Grand potential of free fermions on a two-dimensional net with coordination 3, 4, 5 and 6 at T = 1/4

The infinite net has sites A, B, C and D in each cell (r₁,r₂). The bonds are A–C, A–C(0,−1), A–D, A–D(0,−1), B–B(0,1), B–C(−1,0), B–D, B–D(0,−1), D–D(0,1) and their translates, where a bare letter means cell 0. Spinless fermions hop with the one-particle matrix h, whose elements are −1 on every bond, with site energies −1 on A, B, C and 1 on D measured from the chemical potential. With Boltzmann's constant 1, bound W = −1/4 − T ln 2 − Ω, where Ω is the grand potential per site.

Bounds are rounded outwards (lower ones down, upper ones up), and the gaps between them come from the printed numbers.

Over h's eigenvalues ε, Ω = ⟨ε⟩/2 − T⟨ln 2cosh(ε/2T)⟩. So W is the mean of g(x) = (1/4) ln cosh(2√x) over the spectrum of x = h². As a sum of T ln(1 + x/ν²) over Matsubara frequencies ν, g has derivatives of alternating sign. The absolute entries of h map the site weights (3, 4, 2, 5) to (17, 24, 12, 29), at most 6 times as much, so x ≤ 36.

Summing the squares in a row of hᵏ gives the diagonal of h²ᵏ.
At A, h²: 5×1² = 5; h⁴: 5² + 5×2² + 8×1² = 53; h⁶: 3×11² + 2×10² + 3×6² + 2×5² + 2×4² + 2×3² + 6×2² + 10×1² = 805; h⁸: 53² + 40² + 2×32² + 4×31² + 2×28² + 2×23² + 2×22² + 2×11² + 2×10² + 4×8² + 2×7² + 4×6² + 2×5² + 6×3² + 4×2² + 12×1² = 14967.
At B, h²: 6×1² = 6; h⁴: 6² + 2×3² + 6×2² + 8×1² = 86; h⁶: 18² + 2×15² + 2×14² + 10² + 3×6² + 6×5² + 2×4² + 4×3² + 3×2² + 10×1² = 1614; h⁸: 86² + 2×63² + 2×49² + 3×40² + 36² + 2×31² + 2×28² + 2×25² + 2×22² + 2×14² + 4×11² + 2×10² + 7×8² + 2×6² + 2×4² + 6×3² + 4×2² + 10×1² = 33648.
At C, h²: 4×1² = 4; h⁴: 4² + 4×2² + 8×1² = 40; h⁶: 4×10² + 2×5² + 3×4² + 6×3² + 5×2² + 8×1² = 580; h⁸: 40² + 36² + 2×31² + 28² + 2×25² + 2×21² + 2×20² + 2×18² + 2×14² + 2×10² + 7×8² + 2×6² + 2×5² + 8×3² + 4×2² + 10×1² = 10442.
At D, h²: 7×1² = 7; h⁴: 7² + 5×2² + 10×1² = 79; h⁶: 4×14² + 2×11² + 2×5² + 4² + 8×3² + 6×2² + 11×1² = 1199; h⁸: 79² + 2×49² + 2×40² + 2×31² + 28² + 2×25² + 2×23² + 4×20² + 2×18² + 2×11² + 4×8² + 4×6² + 6×5² + 2×4² + 6×3² + 4×2² + 10×1² = 22409.

For k = 0, 1, …, the moments mₖ = ⟨xᵏ⟩ begin 1, 11/2, 129/2, 2099/2, 40733/2, 865411/2, 19292643/2, 442396497/2. The means of (36 − x)xᵏ begin 61/2, 267/2, 2545/2, 34831/2, 600977/2, 11862153/2.

A Gauss, Radau or Lobatto rule replaces the spectrum by a few weighted nodes with the same moments up to order K, fixing none, one or both ends of x's range as nodes. The others are the roots of a polynomial that is orthogonal under the weight which vanishes at those ends. The rule integrates a Hermite interpolant of g, whose remainder has one sign, so rules with a node at 0 give lower bounds and the others upper bounds.
K = 1: Lobatto gives (61/72) g(0) + (11/72) g(36), so W ≥ 0.431.
   Gauss gives g(11/2), so W ≤ 1.000.
K = 2: Radau gives (137/258) g(0) + (121/258) g(129/11), so W ≥ 0.721.
   Radau gives 0.96449 g(267/61) + (137/3858) g(36) ≈ 0.8418 + 0.1004, so W ≤ 0.943.
K = 3: Lobatto gives 0.4582 g(0) + 0.52915 g(2545/267) + 0.01267 g(36) ≈ 0 + 0.7251 + 0.0358, so W ≥ 0.760.
   Gauss, from the roots of 137x² − 2779x + 6448, gives 0.81073 g(2.6723) + 0.1893 g(17.61) ≈ 0.5225 + 0.3644, so W ≤ 0.887.
K = 4: Radau, from the roots of 1612x² − 44323x + 212189, gives 0.3411 g(0) + 0.5643 g(6.173) + 0.09457 g(21.32) ≈ 0 + 0.603 + 0.202, so W ≥ 0.805.
   Radau, from the roots of 20989x² − 361294x + 705713, gives 0.75226 g(2.246) + 0.24288 g(14.97) + 0.0048579 g(36) ≈ 0.434 + 0.428 + 0.014, so W ≤ 0.876.
K = 5: Lobatto, from the roots of 705713x² − 17953991x + 79071976, gives 0.3207 g(0) + 0.5639 g(5.666) + 0.1140 g(19.77) + 0.001400 g(36) ≈ 0 + 0.573 + 0.234 + 0.004, so W ≥ 0.811.
   Gauss, from the roots of 144773x³ − 4724663x² + 34149088x − 35018484, gives 0.5557 g(1.225) + 0.3759 g(8.687) + 0.06836 g(22.72) ≈ 0.213 + 0.489 + 0.151, so W ≤ 0.853.

Gaps are relative to the last row's midpoint, W ≈ 0.836, and some odd K are skipped.
K | W ≥ | W ≤ | gap/W
6 | 0.822 | 0.850 | 3.3%
7 | 0.824 | 0.843 | 2.3%
8 | 0.829 | 0.842 | 1.6%
10 | 0.8330 | 0.8381 | 0.61%
12 | 0.8345 | 0.8369 | 0.29%
14 | 0.8350 | 0.8362 | 0.14%
16 | 0.83534 | 0.83589 | 0.066%
18 | 0.83547 | 0.83574 | 0.032%
20 | 0.83553 | 0.83567 | 0.017%
These rules and 20 exact moments took 0.2 s. The high-temperature series begins 11/4 − 43/2 + 16792/45 − 395692/45 ≈ −8439, with growing terms. At K = 8, knowing only x ≤ 72 gives W ≤ 0.842, and having no ceiling W ≤ 0.843, which multiply the gap by 1.0 and 1.1.

Now reverse the hopping's sign on the D–D(0,1) bonds.
At A, h²: 5×1² = 5; h⁴: 5² + 5×2² + 8×1² = 53; h⁶: 2×13² + 2×10² + 7² + 2×5² + 2×4² + 7×2² + 12×1² = 709.
At B, h²: 6×1² = 6; h⁴: 6² + 2×3² + 2×2² + 8×1² = 70; h⁶: 14² + 2×12² + 2×11² + 10² + 4×5² + 4×4² + 2×3² + 2×2² + 14×1² = 1030.
At C, h²: 4×1² = 4; h⁴: 4² + 4×2² + 8×1² = 40; h⁶: 4×10² + 2×5² + 2×4² + 2×3² + 3×2² + 12×1² = 524.
At D, h²: 7×1² = 7; h⁴: 7² + 2×4² + 2² + 10×1² = 95; h⁶: 17² + 2×14² + 2×13² + 2×12² + 2×6² + 4×5² + 2×2² + 16×1² = 1503.
The moments become 1, 11/2, 129/2, 1883/2, 30189/2, 508971/2, …, first differing at m₃. With the same K for both models, it takes K = 8 to prove that this raises Ω, by W ≤ 0.828 against the old bound, W ≥ 0.829.